Density-matrix bounds for HNCHSH as it twists about C–N, (6e, 6o)

The model geometry is planar Cs, with these bond lengths in Å: C–N 1.26; C–S 1.77; N–H1 1.02; C–H2 1.10; S–H3 1.35. Angles: S–C–N 131°, H2–C–N 119°, H1–N–C 114°, H3–S–C 97°. Dihedrals: S–C–N–H1 0°, H3–S–C–N 0°. From there the two halves turn rigidly about C–N, until the dihedral H1–N–C–S is θ = 0°, 30°, 60°, 90°, 120°, 150° and 180°. At each point H is the Coulomb Hamiltonian of 6 electrons in the 6 natural orbitals of a singlet CASSCF/cc-pVDZ solution, with 13 inner orbitals kept full. This finite model is defined by its integrals in double precision, and its lower bounds say nothing about the continuum.

Orbitals at 0° (main atomic weights):
1: σ(C–N); N 2p 52%, C 2p 23%
2: σ(C–S); S 3p 49%, C 2p 36%
3: π(C–N); N 2p 57%, C 2p 42%
4: π*(C–N); C 2p 53%, N 2p 42%
5: σ*(C–N, C–S); C 2s 32%, S 3p 28%, C 2p 16%
6: σ*(C–N, C–S); C 2p 44%, N 2p 17%, N 2s 14%

E(θ) is H's lowest singlet eigenvalue, in millihartree (mEh) from −491.575 hartree. The correlation energy will mean its depth below the restricted Hartree–Fock solution of H that is reached from Φ, the closed-shell determinant of these orbitals with most weight in that state. How do the lower bounds hold up along this path, and do MP2 or coupled cluster fall below them?

Energy bounds are rounded outwards (lower ones down, upper ones up), and MP2, CCSD and CCSD(T) energies towards E. The bounds' gaps, and the percentages that follow, come from the printed numbers.

⟨H⟩ is linear in the one- and two-electron density matrices (the moments), so its minimum under conditions that every state obeys is a lower bound, here certified in interval arithmetic. The minimizing moments are called the optimum. With annihilators a, occupations n = a†a and their total N, ⟨B†B⟩ ≥ 0 for any linear combination B of monomials aa (D), a†a† (Q) or a†a (G). For aaa (T1) or a†aa (T2), the three-electron terms cancel in ⟨B†B + BB†⟩ ≥ 0. The moments are spin-invariant, and obey the sum rules ⟨X(N − 6)⟩ = ⟨XS_z⟩ = 0 for X = 1 or a†a.

Full CI gives the trial state Ψ, which is numerically exact, so the gaps below are the lower bounds' own slack.
θ | natural occupations | weight of Φ | correlation energy | E ≤
0° | 1.98 1.98 1.93 0.07 0.02 0.02 | 0.95 | 83.0 | −82.869
30° | 1.98 1.98 1.93 0.07 0.02 0.02 | 0.95 | 83.4 | −70.089
60° | 1.98 1.98 1.92 0.08 0.02 0.02 | 0.94 | 83.5 | −35.808
90° | 1.98 1.98 1.93 0.07 0.02 0.02 | 0.95 | 77.2 | −4.067
120° | 1.98 1.98 1.92 0.08 0.02 0.02 | 0.94 | 83.1 | −34.304
150° | 1.98 1.98 1.93 0.07 0.02 0.02 | 0.95 | 83.1 | −67.887
180° | 1.98 1.98 1.93 0.07 0.02 0.02 | 0.95 | 82.7 | −80.394

Lower bounds, with each gap as a share of the correlation energy:
θ | DQ | DQG | DQG+T1 | DQG+T1+T2
0° | −325 (292%) | −87.75 (5.9%) | −84.069 (1.4%) | −83.051 (0.22%)
30° | −311 (289%) | −75.03 (5.9%) | −71.291 (1.4%) | −70.267 (0.21%)
60° | −273 (284%) | −40.86 (6.1%) | −37.013 (1.4%) | −35.978 (0.20%)
90° | −232 (295%) | −8.78 (6.1%) | −5.106 (1.3%) | −4.207 (0.18%)
120° | −263 (275%) | −39.35 (6.1%) | −35.377 (1.3%) | −34.460 (0.19%)
150° | −303 (283%) | −72.81 (5.9%) | −69.004 (1.3%) | −68.055 (0.20%)
180° | −317 (286%) | −85.23 (5.8%) | −81.523 (1.4%) | −80.567 (0.21%)
mean seconds | 0.04 | 0.08 | 0.2 | 1.1

Next is the DQG optimum, uncertified. An eigenvalue is the least value of a condition's mean square over B with coefficients of norm 1 (– if above −10⁻⁵).
θ | DQG gap | largest difference from Ψ's occupations | T1 eigenvalue | T2 eigenvalue | gap closed by T1
0° | 4.881 | 0.0067 | −0.0043 | −0.0060 | 75%
30° | 4.941 | 0.0070 | −0.0043 | −0.0061 | 76%
60° | 5.052 | 0.0074 | −0.0044 | −0.0063 | 76%
90° | 4.713 | 0.0059 | −0.0042 | −0.0063 | 78%
120° | 5.046 | 0.0076 | −0.0042 | −0.0064 | 79%
150° | 4.923 | 0.0069 | −0.0041 | −0.0060 | 77%
180° | 4.836 | 0.0066 | −0.0040 | −0.0058 | 77%

At 0°, Ψ has the leading weights |222000⟩ 0.947, |220200⟩ 0.026, |121110⟩ 0.0058 (digits are occupations of that point's natural orbitals, in order). The DQG optimum violates T1, for example on orbitals 1 [σ(C–N)], 2 [σ(C–S)], 3 [π(C–N)] and 4 [π*(C–N)]. Take B₁ = a₄↑a₃↑a₂↑ and B₂ = a₄↑a₃↑a₁↑ (braces are anticommutators).
rounded mean of | Ψ | DQG
{B₁†, B₁} = n₂↑n₃↑n₄↑ + (1−n₂↑)(1−n₃↑)(1−n₄↑) = 1 − n₂↑ − n₃↑ − n₄↑ + n₂↑n₃↑ + n₂↑n₄↑ + n₃↑n₄↑ | 0.0008 | 0.0008
{B₂†, B₂} = n₁↑n₃↑n₄↑ + (1−n₁↑)(1−n₃↑)(1−n₄↑) | 0.0003 | −0.0003
{B₁†, B₂} = [n₃↑n₄↑ − (1−n₃↑)(1−n₄↑)]a†₂↑a₁↑ = −(1 − n₃↑ − n₄↑)a†₂↑a₁↑ | 0.0002 | 0.0013
The last column's −0.0003 for B₂ is already impossible, and the cross term makes it worse. For B = B₁ − B₂, ⟨B†B + BB†⟩ = 0.0008 − 0.0003 − 2×0.0013 = −0.0021, against 0.0007 in Ψ. Alone, this 2×2 block gives E ≥ −87.61, closing 2.9% of the gap.

That optimum also violates T2, for example on orbitals 3 [π(C–N)], 4 [π*(C–N)] and 5 [σ*(C–N, C–S)]. For B = a†₅↓a₄↑a₃↑, {B†, B} = n₃↑n₄↑(1−n₅↓) + (1−n₃↑)(1−n₄↑)n₅↓ = n₅↓ + n₃↑n₄↑ − n₃↑n₅↓ − n₄↑n₅↓ has the mean 0.0007 in Ψ, but −0.0009 in that optimum. Alone, this inequality gives E ≥ −87.71, closing 0.8% of the gap.

At 60°, where the DQG gap is largest in mEh, Ψ has the leading weights |222000⟩ 0.943, |220200⟩ 0.031, |121110⟩ 0.0057. The DQG optimum violates T1, for example on orbitals 1 [σ(C–N)], 2 [σ(C–S)], 3 [π(C–N)] and 4 [π*(C–N)]. Take B₁ = a₄↑a₃↑a₂↑ and B₂ = a₄↑a₃↑a₁↑.
rounded mean of | Ψ | DQG
{B₁†, B₁} = n₂↑n₃↑n₄↑ + (1−n₂↑)(1−n₃↑)(1−n₄↑) = 1 − n₂↑ − n₃↑ − n₄↑ + n₂↑n₃↑ + n₂↑n₄↑ + n₃↑n₄↑ | 0.0008 | 0.0007
{B₂†, B₂} = n₁↑n₃↑n₄↑ + (1−n₁↑)(1−n₃↑)(1−n₄↑) | 0.0004 | −0.0002
{B₁†, B₂} = [n₃↑n₄↑ − (1−n₃↑)(1−n₄↑)]a†₂↑a₁↑ = −(1 − n₃↑ − n₄↑)a†₂↑a₁↑ | 0.0003 | 0.0013
The last column's −0.0002 for B₂ is already impossible, and the cross term makes it worse. For B = B₁ − B₂, ⟨B†B + BB†⟩ = 0.0007 − 0.0002 − 2×0.0013 = −0.0021, against 0.0006 in Ψ. Alone, this 2×2 block gives E ≥ −40.73, closing 2.6% of the gap.

That optimum also violates T2, for example on orbitals 3 [π(C–N)], 4 [π*(C–N)] and 5 [σ*(C–N, C–S)]. For B = a†₅↓a₄↑a₃↑, {B†, B} = n₃↑n₄↑(1−n₅↓) + (1−n₃↑)(1−n₄↑)n₅↓ = n₅↓ + n₃↑n₄↑ − n₃↑n₅↓ − n₄↑n₅↓ has the mean 0.0008 in Ψ, but −0.0008 in that optimum. Alone, this inequality gives E ≥ −40.83, closing 0.6% of the gap.

At 90°, Ψ has the leading weights |222000⟩ 0.949, |220200⟩ 0.027, |202020⟩ 0.0057. The DQG optimum violates T2, for example on orbitals 2 [σ(C–S)], 3 [π(C–N)], 4 [π*(C–N, C–S)] and 5 [σ*(C–S)]. Take B₁ = a†₂↓a₅↓a₃↑ and B₂ = a†₂↓a₄↓a₂↑.
rounded mean of | Ψ | DQG
{B₁†, B₁} = (1−n₂↓)n₃↑n₅↓ + n₂↓(1−n₃↑)(1−n₅↓) = n₂↓ − n₂↓n₃↑ − n₂↓n₅↓ + n₃↑n₅↓ | 0.0379 | 0.0378
{B₂†, B₂} = n₂↑(1−n₂↓)n₄↓ + (1−n₂↑)n₂↓(1−n₄↓) | 0.0013 | 0.0000
{B₁†, B₂} = [(1−n₂↓) + n₂↓]a†₃↑a†₅↓a₄↓a₂↑ = a†₃↑a†₅↓a₄↓a₂↑ | −0.0033 | −0.0069
In the last column B₂ has a mean square of about zero, which by Cauchy–Schwarz leaves no room for such a cross term. For B = B₁ + 4B₂, ⟨B†B + BB†⟩ = 0.0378 + 16×0.0000 − 8×0.0069 = −0.0174, against 0.0323 in Ψ. Alone, this 2×2 block, the better of two tried, gives E ≥ −8.69, closing 1.9% of the gap.

MP2, CCSD (iterated from the CISD amplitudes) and CCSD(T) are floating-point values for the same H, on the restricted Hartree–Fock solution that Φ relaxes to.
θ | HOMO–LUMO gap (hartree) | MP2 | CCSD | CCSD(T)
0° | 0.74 | −65.9 | −82.41 | −82.59
30° | 0.73 | −52.8 | −69.60 | −69.81
60° | 0.70 | −17.8 | −35.17 | −35.51
90° | 0.72 | 12.5 | −3.29 | −3.81
120° | 0.69 | −15.6 | −33.74 | −34.04
150° | 0.73 | −50.0 | −67.45 | −67.62
180° | 0.74 | −63.0 | −79.99 | −80.13
All the values shown lie above the upper bounds, and so above E.

One point's lower bound and another's upper bound enclose E(90°) − E(0°), which the trial energies put at 78.802.
conditions | at least | at most | width over that
DQG | −8.78 − (−82.869) = 74.089 | −4.067 − (−87.75) = 83.683 | 12%
DQG+T1 | −5.106 − (−82.869) = 77.763 | −4.067 − (−84.069) = 80.002 | 2.8%
DQG+T1+T2 | −4.207 − (−82.869) = 78.662 | −4.067 − (−83.051) = 78.984 | 0.41%
DQG+T1 proves that 0° is the lowest of these points in this orbital space, whereas DQG cannot rule out 180°.